Bounds on the magnetization curve of the spin-1/2 Heisenberg antiferromagnet on the frustrated bilayer square lattice, J = (1/8, 1, 1/8)

Spins 1/2 sit on the infinite frustrated bilayer square lattice. Its 2D cell has two sites (A1, A2), and A1(1,0) is A1 shifted by (1,0) cells. Each cell's nine bonds form three symmetry classes:
class 1, J₁ = 1/8: A1–A1(1,0), A1–A1(0,1), A2–A2(1,0), A2–A2(0,1) (in a layer, making separate nets)
class 2, J₂ = 1: A1–A2 (rungs, making dimers)
class 3, J₃ = 1/8: A1–A2(1,0), A1–A2(−1,0), A1–A2(0,1), A1–A2(0,−1) (diagonals between the layers, making separate nets)
H = Σ J Sᵢ·Sⱼ − h Σ Sᶻᵢ counts each bond once, with ħ = 1. Bound the ground-state energy per site e at every h ≥ 0, and the field h* at which all spins become polarized.

Decimal bounds and ranges are rounded outwards (lower ends down, upper ends up). Gaps come from the rounded bounds.

Let c₁, c₂, c₃ be the mean of ⟨S·S⟩ over each class, and m that of ⟨Sᶻ⟩. Then e = (1/4)c₁ + (1/2)c₂ + (1/4)c₃ − hm. A piece with total spin T has Tᶻ ≤ T, so any rising line under its levels, plotted against T, is an operator inequality in Tᶻ. Averaged over the piece's symmetry copies, it holds for these means in any state. S₁, S₂, … are a piece's spins as listed, and a sum of spins shares its letter with its quantum number.

The bond A1–A1(1,0) has levels −3/4, 1/4 at T = 0, 1, so c₁ ≥ max[−3/4, 2m − 3/4].
The bond A1–A2 likewise gives c₂ ≥ max[−3/4, 2m − 3/4].
The bond A1–A2(1,0) likewise gives c₃ ≥ max[−3/4, 2m − 3/4].
(a) On the triangle {A1, A2, A2(1,0)}, T = S₁+S₂+S₃ gives S₁·S₂ + S₁·S₃ + S₂·S₃ = (1/2)T(T+1) − 9/8. Its lowest level for each T is −3/4, 3/4 at T = 1/2, 3/2, and Tᶻ averages to 3m. So
  c₁ + c₂ + c₃ ≥ max[−3/4, (9/2)m − 3/2].

Minimizing e under these, with c₁ ≤ 1/4, c₂ ≤ 1/4, c₃ ≤ 1/4 and |m| ≤ 1/2, gives a broken line:
h | optimal c₁, c₂, c₃ | optimal m | e ≥
0 to 1/2 | 1/4, −3/4, −1/4 | 0 | −3/8
1/2 to 13/8 | 1/12, −5/12, −5/12 | 1/6 | −7/24 − (1/6)h
above 13/8 | 1/4, 1/4, 1/4 | 1/2 | 1/4 − (1/2)h
As e is concave in h, and its slope is at least −1/2, only the corners need proof, each by a positive combination of the inequalities:
  h = 0: e = (1/4)c₂ + (1/4)(c₁ + c₂ + c₃) ≥ −3/16 − 3/16 = −3/8
  h = 1/2: e = (1/4)(c₂ − 2m) + (1/4)(c₁ + c₂ + c₃) ≥ −3/16 − 3/16 = −3/8
  h = 13/8: e = (1/4)(c₂ − 2m) + (1/8)(2c₁ + 2c₂ + 2c₃ − 9m) ≥ −3/16 − 3/8 = −9/16

Trial states give upper bounds. In the cone state the spins have azimuth 0° at A1, 180° at A2 in every cell, and one polar angle θ. So e ≤ −(1/8) sin²θ + (1/4) cos²θ − (1/2)h cos θ, which is least at cos θ = (2/3)h, up to 1.
State 1 has each class-2 bond at its lowest level with T = Tᶻ = 0: c₁ = 0, c₂ = −3/4, c₃ = 0 and m = 0, so e ≤ −3/8.
State 2 has all spins up: c₁ = 1/4, c₂ = 1/4, c₃ = 1/4 and m = 1/2, so e ≤ 1/4 − (1/2)h.

The pieces are added one at a time below. Gaps are relative to 0.375, the size of the trial energy at h = 0. The last column is what the inequalities allow once e is at most the trial energy, before that is rounded.
h | e ≥ from bonds | with (a) | e ≤ | gap | m over its saturated value
0 | −0.750 | −0.375 | −0.375 (state 1) | 0% | ≤ 0.00
0.25 | −0.750 | −0.375 | −0.375 (state 1) | 0% | ≤ 0.00
0.5 | −0.750 | −0.375 | −0.375 (state 1) | 0% | ≤ 0.34
0.75 | −0.750 | −0.417 | −0.375 (state 1) | 11% | ≤ 0.43
1 | −0.750 | −0.459 | −0.375 (state 1) | 22% | ≤ 0.60
1.25 | −0.750 | −0.500 | −0.385 (cone) | 31% | 0.02 to 0.95
1.5 | −0.750 | −0.542 | −0.500 (state 2) | 11% | 0.25 to 1.00

For 0 < h < 1/2 the lower bound meets state 1, which proves a magnetization plateau at m = 0. Above h = 13/8 the lower bound equals the polarized state's energy, so h* ≤ 13/8. The cone is lower than that state up to h = 3/2. So 1.500 ≤ h* ≤ 1.625.